Building the Kantorovich potential of three electrons on 11 sites of a triangular lattice

A finite lattice model has three electrons, at most two per site. Along two unit vectors at 60°, the sites are A (3,0), B (4,0), C (1,1), D (2,1), E (3,1), F (0,2), G (1,2), H (2,2), J (0,3), K (1,3), L (2,3):

      A B
   C D E
  F G H
   J K L

The Coulomb pair energy 100/r is rounded to w = 100, 58, 50, 38, 33, 29, 28 at squared distances r² = 1, 3, 4, 7, 9, 12, 13. A pair on one site has w = 150. The mean occupations are ρ = A 0.4, B 0.5, C 0.3, D 0.3, E 0.3, F 0.2, G 0.2, H 0.2, J 0.2, K 0.2, L 0.2. A plan is a mixture of configurations (lists of occupied sites) with these means, and V is the least mean repulsion of any plan. No quantum state with these occupations has less.

The pair energies are
    A   B   C   D   E   F   G   H   J   K   L
A 150 100  58 100 100  38  50  58  33  38  38
B     150  38  58 100  29  38  50  28  33  38
C         150 100  50 100 100  58  58  50  38
D             150 100  58 100 100  50  58  50
E                 150  38  58 100  38  50  58
F                     150 100  50 100  58  38
G                         150 100 100 100  58
H                             150  58 100 100
J                                 150 100  50
K                                     150 100
L                                         150

Given any potential u on the sites, call a configuration's repulsion minus its sum of u its net energy. If c is the lowest of the 275 net energies, averaging gives V ≥ c + Σ u_i ρ_i. Start from the Fermi–Amaldi potential, 2/3 of Σ_j w_ij ρ_j, rounded: u = A 159, B 145, C 142, D 171, E 166, F 125, G 159, H 158, J 122, K 134, L 118. The lowest is BDJ, with c = 136 − 145 − 171 − 122 = −302, so V ≥ −302 + 443 = 141.

If every lowest configuration has at most k electrons in a set S, but ρ(S) > k, raising u on S by δ gains δ(ρ(S) − k), until a fuller configuration ties. Each step scans many sets for an S with a large gain. It lists the configurations that are lowest, then one that ties with them soonest and its present net energy.
1. S = AEG has ρ = 0.9 but gets none from BDJ. AFH has 1 there, at 146 − 159 − 125 − 158 = −296, so δ = 6. Now u = (165, 145, 142, 171, 172, 125, 165, 158, 122, 134, 118), c = −302, V ≥ 146.4.
2. S = ABE has ρ = 1.2 but gets 1 from AFH, AGL, BDJ. AEG has 2 there, at 208 − 165 − 172 − 165 = −294, so δ = 8. Now u = (173, 153, 142, 171, 180, 125, 165, 158, 122, 134, 118), c = −310, V ≥ 148.
3. S = CDEFL has ρ = 1.3 but gets 1 from AEG, AFH, AGL, BDJ. CEK has 2 there, at 150 − 142 − 180 − 134 = −306, so δ = 4. Now u = (173, 153, 146, 175, 184, 129, 165, 158, 122, 134, 122), c = −314, V ≥ 149.2.
4. S = BEHL has ρ = 1.2 but gets 1 from AEG, AFH, AGL, BDJ, CEK. BCH has 2 there, at 146 − 153 − 146 − 158 = −311, so δ = 3. Now u = (173, 156, 146, 175, 187, 129, 165, 161, 122, 134, 125), c = −317, V ≥ 149.8.
5. S = ABCDEFL has ρ = 2.2 but gets 2 from AEG, AFH, AGL, BCH, BDJ, BFH, CEK. BDF has 3 there, at 145 − 156 − 175 − 129 = −315, so δ = 2. Now u = (175, 158, 148, 177, 189, 131, 165, 161, 122, 134, 127), c = −321, V ≥ 150.2.
6. S = ABCEFJL has ρ = 2.1 but gets 2 from AEG, AFH, AGL, BCH, BDF, BDJ, BFH, CEK. AEF has 3 there, at 176 − 175 − 189 − 131 = −319, so δ = 2. Now u = (177, 160, 150, 177, 191, 133, 165, 161, 124, 134, 129), c = −325, V ≥ 150.4.
7. S = ABDEHKL has ρ = 2.1 but gets 2 from AEF, AEG, AFH, AFL, AGL, BCH, BCL, BDF, BDJ, BFH, CEK. BDK has 3 there, at 149 − 160 − 177 − 134 = −322, so δ = 3. Now u = (180, 163, 150, 180, 194, 133, 165, 164, 124, 137, 132), c = −331, V ≥ 150.7.

The lowest configurations can now be mixed into ρ, and such a plan attains the bound:
probability | configuration | repulsion | sum of u
0.2 | AEG | 100 + 50 + 58 = 208 | 539
0.2 | AFL | 38 + 38 + 38 = 114 | 445
0.2 | BCH | 38 + 50 + 58 = 146 | 477
0.2 | BDJ | 58 + 28 + 50 = 136 | 467
0.1 | BDK | 58 + 33 + 58 = 149 | 480
0.1 | CEK | 50 + 50 + 50 = 150 | 481
Hence V = 0.2·208 + 0.2·114 + 0.2·146 + 0.2·136 + 0.1·149 + 0.1·150 = 150.7, which is 181.36 below the mean field, ½Σ_ij w_ij ρ_i ρ_j = 332.06. Relative to that 181.36, the gap was 5.3% initially, 1.5% after step 2, 0.50% after step 4 and 0.17% after step 6.